Moment hierarchy for the spin-1/2 XY model in a field on the simplex-decorated quartz net, J = (1, 1, 1, 1), h = 1.5

Spins 1/2 with Pauli matrices X, Y, Z sit on the infinite quartz net with every site replaced by a fully connected group of sites, one for each of its bonds. Its 3D cell has twelve sites (A1 to A12), and A12(−1,−1,0) is A12 shifted by (−1,−1,0) cells. Each cell's 24 bonds form four symmetry classes:
class 1, J₁ = 1: A1–A3, A2–A9, A4–A7, A5–A11, A6–A10, A8–A12 (making dimers)
class 2, J₂ = 1: A1–A12, A2–A4, A3–A8, A5–A6, A7–A9, A10–A11 (making dimers)
class 3, J₃ = 1: A1–A8, A2–A7, A3–A12, A4–A9, A5–A10, A6–A11 (making dimers)
class 4, J₄ = 1: A1–A2, A3–A5, A4–A12(−1,−1,0), A6–A8(0,−1,0), A7–A10(−1,0,−1), A9–A11(0,0,−1) (making dimers)
H = Σ J (XᵢXⱼ + YᵢYⱼ) − h Σ Zᵢ counts each bond once, with h = 1.5. Bound the ground-state energy per site, e.

Bounds and proved ranges are rounded outwards (lower ends down, upper ends up), and a tiny safety margin can shift even round values. Gaps and percentages come from the printed numbers.

Let t₁, t₂, t₃, t₄ be the means of ⟨XX + YY⟩ over each class and m that of ⟨Z⟩ over the sites. Then e = 0.5 t₁ + 0.5 t₂ + 0.5 t₃ + 0.5 t₄ − 1.5 m. Averaged over spin rotations about z, a bond has ⟨XX⟩ = ⟨YY⟩ = t/2. Squares give a first bound. Products are symmetrized, so that anticommuting strings cancel, and a string outside H is bounded by ±1.
Call A1 site 0 and A3, A12, A8, A2 sites 1 to 4, with T₁ = X₀X₁+Y₀Y₁, T₂ = X₀X₂+Y₀Y₂, T₃ = X₀X₃+Y₀Y₃, T₄ = X₀X₄+Y₀Y₄ and T₅ = Z₀. For V = −1.7 − 0.3 T₁ − 0.3 T₂ − 0.3 T₃ − 0.3 T₄ + T₅,
  0 ≤ V² = 2.89 + 1.02 T₁ + 1.02 T₂ + 1.02 T₃ + 1.02 T₄ − 3.4 T₅ + 0.09 T₁² + 0.18 T₁T₂ + 0.18 T₁T₃ + 0.18 T₁T₄ − 0.6 T₁T₅ + 0.09 T₂² + 0.18 T₂T₃ + 0.18 T₂T₄ − 0.6 T₂T₅ + 0.09 T₃² + 0.18 T₃T₄ − 0.6 T₃T₅ + 0.09 T₄² − 0.6 T₄T₅ + T₅².
On average T₁ = t₁, T₂ = t₂, T₃ = t₃, T₄ = t₄, T₅ = m, T₁² ≤ 4, T₁T₂ = t₃, T₁T₃ = t₂, T₁T₄ ≤ 2, T₁T₅ = 0, T₂² ≤ 4, T₂T₃ = t₁, T₂T₄ ≤ 2, T₂T₅ = 0, T₃² ≤ 4, T₃T₄ ≤ 2, T₃T₅ = 0, T₄² ≤ 4, T₄T₅ = 0 and T₅² = 1, so 1.2 t₁ + 1.2 t₂ + 1.2 t₃ + 1.02 t₄ − 3.4 m ≥ −6.41.
Multiplying by 5/12 gives e ≥ −2.67084 + R, with the remainder R = 0.075 t₄ − 0.08334 m (rounded away from zero). Since t₄ ≥ −2 and m ≤ 1, R ≥ −0.23334. So e ≥ −2.9042.

Any state bounds e from above. These repeat a unit along the given cell vectors, perhaps with commuting or disjoint gates on top, so that interval arithmetic can evaluate them on the infinite lattice.
optimized unit | repeated by | e ≤
twelve unentangled spins | (1,0,0) (0,1,0) (0,0,1) | −1.5625 + 10⁻⁶
twelve spins with 24 commuting gates exp(−iθSᶻSᶻ), one a bond, in local axes | (1,0,0) (0,1,0) (0,0,1) | −1.6200
one 16-site and one 8-site cluster | (1,0,0) (0,1,0) (0,0,2) | −1.6205
one 12-site cluster joined by three 4-site gates | (1,0,0) (0,1,0) (0,0,1) | −1.6557

The matrix ⟨P†Q⟩ over any list of operators is positive semidefinite in every state. A ground state averaged over symmetries keeps its energy, so entries can be equated under translations and 12 point operations, and many vanish or coincide by spin symmetries and time reversal. Optimizing over the remaining entries, or moments, is a semidefinite program, whose dual certificate is verified in interval arithmetic. The list is centred on A1, with 1 included, and reach is the sum of an operator's sites' distances from the centre, in bonds. For example, with A1, A3, A12, A8 as sites 0 to 3, the matrix's real part includes
P \ Q | X₀ | X₁ | X₂ | iZ₀Y₂ | iZ₀Y₃
X₀ | 1 | (1/2)t₁ | (1/2)t₂ | (1/2)t₂ | (1/2)t₃
X₁ | (1/2)t₁ | 1 | (1/2)t₃ | 0 | 0
X₂ | (1/2)t₂ | (1/2)t₃ | 1 | −⟨Z₀Z₂⟩ | 0
iZ₀Y₂ | (1/2)t₂ | 0 | −⟨Z₀Z₂⟩ | 1 | (1/2)t₁
iZ₀Y₃ | (1/2)t₃ | 0 | 0 | (1/2)t₁ | 1

rung | operators added (how many) | moments | e ≥ | relative gap to −1.6557 | uncertified t₁, t₂, t₃, t₄, m | seconds
1 | X, Y, Z to reach 1 (15); H's own bond strings to reach 1 (8) | 24 | −1.8751 | 13% | −0.50, −0.50, −0.50, −1.50, 0.25 | <0.1
2 | X, Y, Z to reach 2 (33); H's own bond strings to reach 4 (32) | 205 | −1.8751 | 13% | −0.50, −0.50, −0.50, −1.50, 0.25 | <0.1
3 | other Pauli strings on bonds to reach 2 (49) | 354 | −1.8063 | 9.1% | −0.41, −0.41, −0.41, −1.23, 0.38 | 0.1
4 | products of spins two steps apart to reach 2 (81) | 716 | −1.7653 | 6.6% | −0.38, −0.38, −0.38, −1.13, 0.42 | 0.4
5 | three-spin products to reach 2 (162) | 954 | −1.7538 | 5.9% | −0.37, −0.37, −0.37, −1.11, 0.43 | 1
6 | other Pauli strings on bonds to reach 4 (112); products of spins two steps apart to reach 3 (135); three-spin products to reach 3 (351) | 4449 | −1.7304 | 4.5% | −0.33, −0.33, −0.33, −0.99, 0.49 | 31
Three-spin products live on connected triples.

Starting from rung 5's −1.7538, each group of operators is either dropped or extended by one shell, and the extensions' gains were used to choose rung 6:
operators | e ≥ if dropped | next reach (how many) | moments | e ≥ if extended
X, Y, Z | −1.7571 | 3 (69) | 1890 | −1.7501
H's own bond strings | −1.7589 | 5 (56) | 1653 | −1.7470
other Pauli strings on bonds | −1.7577 | 3 (91) | 1533 | −1.7339
products of spins two steps apart | −1.7680 | 3 (135) | 1509 | −1.7448
three-spin products | −1.7653 | 3 (351) | 2310 | −1.7314
Dropping products of spins two steps apart costs most, 0.0142 or 14% of that rung's gap. Of the extensions that were run, that of three-spin products gains most, 0.0224 or 23% of that rung's gap. Adding other Pauli strings on bonds gained 0.0688 at first, but only 0.0039 of that is lost by dropping them now.

Rung 6 raises the −2.9042 worked out above to −1.7304, with a separate certificate that isn't printed. So −1.7304 ≤ e ≤ −1.6557, which is 0.0932 to 0.1679 below the unentangled state's −1.5625. Diagonalizing 12 sites with periods (1,0,0) (0,1,0) (0,0,1) gives an uncertified −1.7500, which the lower bound rules out for the infinite lattice. Minimizing and maximizing a mean under rung 5 and e ≤ −1.6557 bounds it too.
symmetry-averaged mean | rung 6, uncertified | best trial state | proved range
t₁ | −0.331 | 0.055 | −1.264 to 0.808
t₂ | −0.331 | −0.634 | −1.264 to 0.808
t₃ | −0.331 | −0.311 | not run
t₄ | −0.987 | −0.877 | not run
m | 0.494 | 0.515 | 0.168 to 0.689
XX on A1–A5 (2 steps) | 0.157 | not run | −0.419 to 0.525
XX on A1–A4 (2 steps) | 0.157 | not run | −0.419 to 0.525
XX on A1–A11(0,0,−1) (3 steps) | −0.149 | not run | −0.592 to 0.524
XX on A1–A11 (3 steps) | −0.051 | not run | not run
XX on A1–A10(0,0,−1) (4 steps) | 0.050 | not run | not run

At other values of h, rung 5 and a state with commuting gates, its repeating unit and angles chosen afresh for each row, give these bounds, beside some of the rung's uncertified means:
h | e ≥ | e ≤ | relative gap | m | XX on A1–A5
0 | −1.4921 | −1.2524 | 19% | 0.00 | 0.19
0.5 | −1.5022 | −1.2879 | 17% | 0.07 | 0.19
1 | −1.5821 | −1.4019 | 13% | 0.26 | 0.18
2 | −2.0001 | −1.9999 | 0.010% | 0.54 | 0.15
2.5 | −2.5001 | −2.4999 | 0.0080% | 1.00 | 0.00
3.5 | −3.5001 | −3.4999 | 0.0057% | 1.00 | 0.00